The best shape of cluster for the extended Hubbard model on the diamond lattice at n = 3/4

Spin-½ electrons move on an infinite three-dimensional lattice with sites A and B in each cell. Each cell's bonds, with the far end's cell offset in brackets, are A–B, B–A(1,0,0), B–A(0,1,0), B–A(0,0,1). Each site has four bonds.

  H = Σ_bonds [−t T_ij + V n_i n_j] + Σ_sites U d_i,

with T_ij = Σ_σ (c†_iσ c_jσ + h.c.), n_i = n_i↑ + n_i↓ and d_i = n_i↑ n_i↓. Here t = 1, V = 1 and U = 6. There are n = 3/4 electrons per site, or 3/2 per cell, and e is the ground-state energy per site.

Which of these clusters of six sites gives the highest lower bound on e? Sites are named by position, so B100 is site B of cell (1,0,0).
  (a) A001 B001 B010 A011 B100 A110
  (b) A010 B010 A011 A100 B100 A110
  (c) A011 B011 A012 B101 B110 A111
  (d) A000 B000 A001 B001 A010 A100
  (e) A001 B001 B010 A011 B100 A101
  (f) B000 A001 B001 A010 B010 A011

Bounds are rounded outwards (lower ones down, upper ones up). Gaps come from the printed numbers.

Averaging a ground state over the lattice's symmetries keeps its energy and gives equivalent terms equal means. All sites are equivalent. So if a cluster operator h has the same total coefficient, for each type of term, as one cell of H − μ Σ n_i, then 2e − 1.5μ = ⟨h⟩, which is at least the lowest level λ of h over all sectors of particle number and Sᶻ. Each bound has its own best μ, and a cluster's means refer to a mixture of the lowest states of h with the right density. A cell has four bonds, so with the sites numbered as listed, equal weights are:
cluster | bonds | shape | weight of a bond | of a site
(a) | 12 24 34 36 56 | path | 4/5 | 1/3
(b) | 12 23 26 45 56 | tree | 4/5 | 1/3
(c) | 12 23 26 46 56 | tree | 4/5 | 1/3
(d) | 12 23 25 26 34 | tree | 4/5 | 1/3
(e) | 12 24 26 34 56 | tree | 4/5 | 1/3
(f) | 12 14 23 36 45 56 | 6-ring | 2/3 | 1/3

Upper bounds come from trial states. Uncorrelated sites, filled at random so as to minimize just the on-site terms, have energy 1.125. A Hartree–Fock state in a doubled cell (local spins up to 0.18, hardly any net spin) gives e ≤ 0.1512. Separate rods holding 3/4 of the bonds, in matrix-product states of bond dimension 50, give e ≤ 0.2327. A gap is the distance from a lower bound to 0.1512, relative to the energy 1.125 − 0.1512 = 0.9738 gained over the uncorrelated sites.

Each bound is at its best μ. N lists the particle numbers in one optimal mixture, with uncertified probabilities.
cluster | equal weights | optimized weights | gap | N | seconds
(a) | −1.1028 | −0.9909 | 117% | 4 (0.50), 5 (0.50) | 0.3
(b) | −1.0395 | −0.7604 | 94% | 4 (0.58), 5 (0.34), 6 (0.08) | 0.8
(c) | −0.9635 | −0.6986 | 87% | 4 (0.50), 5 (0.50) | 0.3
(d) | −0.8696 | −0.4687 | 64% | 3 (0.36), 4 (0.04), 5 (0.34), 6 (0.26) | 0.5
(e) | −1.0327 | −0.7490 | 92% | 4 (0.50), 5 (0.50) | 0.4
(f) | −0.7475 | −0.7475 | 92% | 4 (0.50), 5 (0.50) | 0.1

Cluster (d) is best after optimization, while with equal weights (f) is best. More bonds do not settle it: (f) has 6, against 5 in (d). Reweighting helps (d) most, by 0.4009.

The weights of (a), at μ = 3.26, round to
  h = −0.82(T_12 + T_56)/2 − 1.91(T_24 + T_36)/2 − 1.27 T_34 + 0.75(d_1 + d_5)/2 + 4.32(d_2 + d_6)/2 + 6.93(d_3 + d_4)/2 + 0.82(n_1 n_2 + n_5 n_6)/2 + 2.05(n_2 n_4 + n_3 n_6)/2 + 1.13 n_3 n_4 − 0.66(n_1 + n_5)/2 − 2.37(n_2 + n_6)/2 − 3.49(n_3 + n_4)/2.
With 0, 1, 2, … electrons the lowest levels are about 0.00, −3.43, −5.56, −6.44, −6.872, −6.871, −6.72, −5.93, −4.79, −1.92, 1.61, 7.41, 14.96. The proved minimum gives e ≥ [−6.8724 + 3.26 × 1.5]/2 = −0.9912. A separate certificate, not shown, has less rounded coefficients, and its own minimum over all particle numbers gives −0.9909.

The weights of (c), at μ = 3.83, round to
  h = −2.4(T_12 + T_23 + T_46 + T_56)/4 − 1.6 T_26 + 2.39(d_1 + d_3 + d_4 + d_5)/4 + 9.61(d_2 + d_6)/2 + 3.26(n_1 n_2 + n_2 n_3 + n_4 n_6 + n_5 n_6)/4 + 0.74 n_2 n_6 − 3.11(n_1 + n_3 + n_4 + n_5)/4 − 4.55(n_2 + n_6)/2.
The levels are about 0.00, −4.09, −6.37, −6.78, −7.143, −7.142, −7.131, −6.88, −6.62, −5.33, −3.13, 3.71, 12.68. The proved minimum gives e ≥ [−7.1427 + 3.83 × 1.5]/2 ≥ −0.6989. A separate certificate with less rounded coefficients gives −0.6986.

For (d), at μ = 3.92, h is the sum over rows of the coefficient times the average of the operators.
operators | equal share | mean at equal shares (uncertified) | optimized coefficient, rounded
T_ij, total −4:
  T_12, T_25, T_26 | 3/5 | 0.77 | −2.96
  T_23 | 1/5 | 0.58 | −0.97
  T_34 | 1/5 | 1.57 | −0.07
d_i, total 12:
  d_1, d_5, d_6 | 1/2 | 0.02 | 2.79
  d_2 | 1/6 | 0.05 | 8.08
  d_3 | 1/6 | 0.11 | 1.1
  d_4 | 1/6 | 0.12 | 0.03
n_i n_j, total 4:
  n_1 n_2, n_2 n_5, n_2 n_6 | 3/5 | 0.23 | 2.8
  n_2 n_3 | 1/5 | 0.26 | 1.23
  n_3 n_4 | 1/5 | 0.48 | −0.03
n_i, total −7.84:
  n_1, n_5, n_6 | 1/2 | 0.78 | −2.57
  n_2 | 1/6 | 0.45 | −4.21
  n_3 | 1/6 | 0.80 | −1.1
  n_4 | 1/6 | 0.91 | 0.04
The levels are about 0.00, −5.13, −6.806, −6.816, −6.819, −6.820, −6.817, −6.74, −6.19, −5.72, −5.34, 0.01, 12.32. The proved minimum gives e ≥ [−6.8199 + 3.92 × 1.5]/2 ≥ −0.4700. A separate certificate with less rounded coefficients gives −0.4687. Equal weights let ⟨T_34⟩ exceed ⟨T_23⟩ by 0.99, and the optimum brings both to about 0.90.

The gap 0.6199 of (d) splits among the terms of H by the difference of their uncertified means:
term | coefficient per site | mean in the bound | in the best trial state | part of the gap
T_ij | −2 | 0.897 | 0.735 | 0.324
d_i | 6 | 0.073 | 0.107 | 0.204
n_i n_j | 2 | 0.444 | 0.490 | 0.092

Two shapes can share H, each adding its own λ. Pairing (d) with (a), (b), (c), (e) or (f) gains nothing at this precision.

Result: −0.4687 ≤ e ≤ 0.1512, a gap of 64%. The lower bound comes from the separate certificate for cluster (d).

With U and V set to zero, the optimized bounds become (a) −2.4408, (b) −2.2289, (c) −2.1985, (d) −1.9365, (e) −2.2231 and (f) −2.1667, so the lead is unchanged.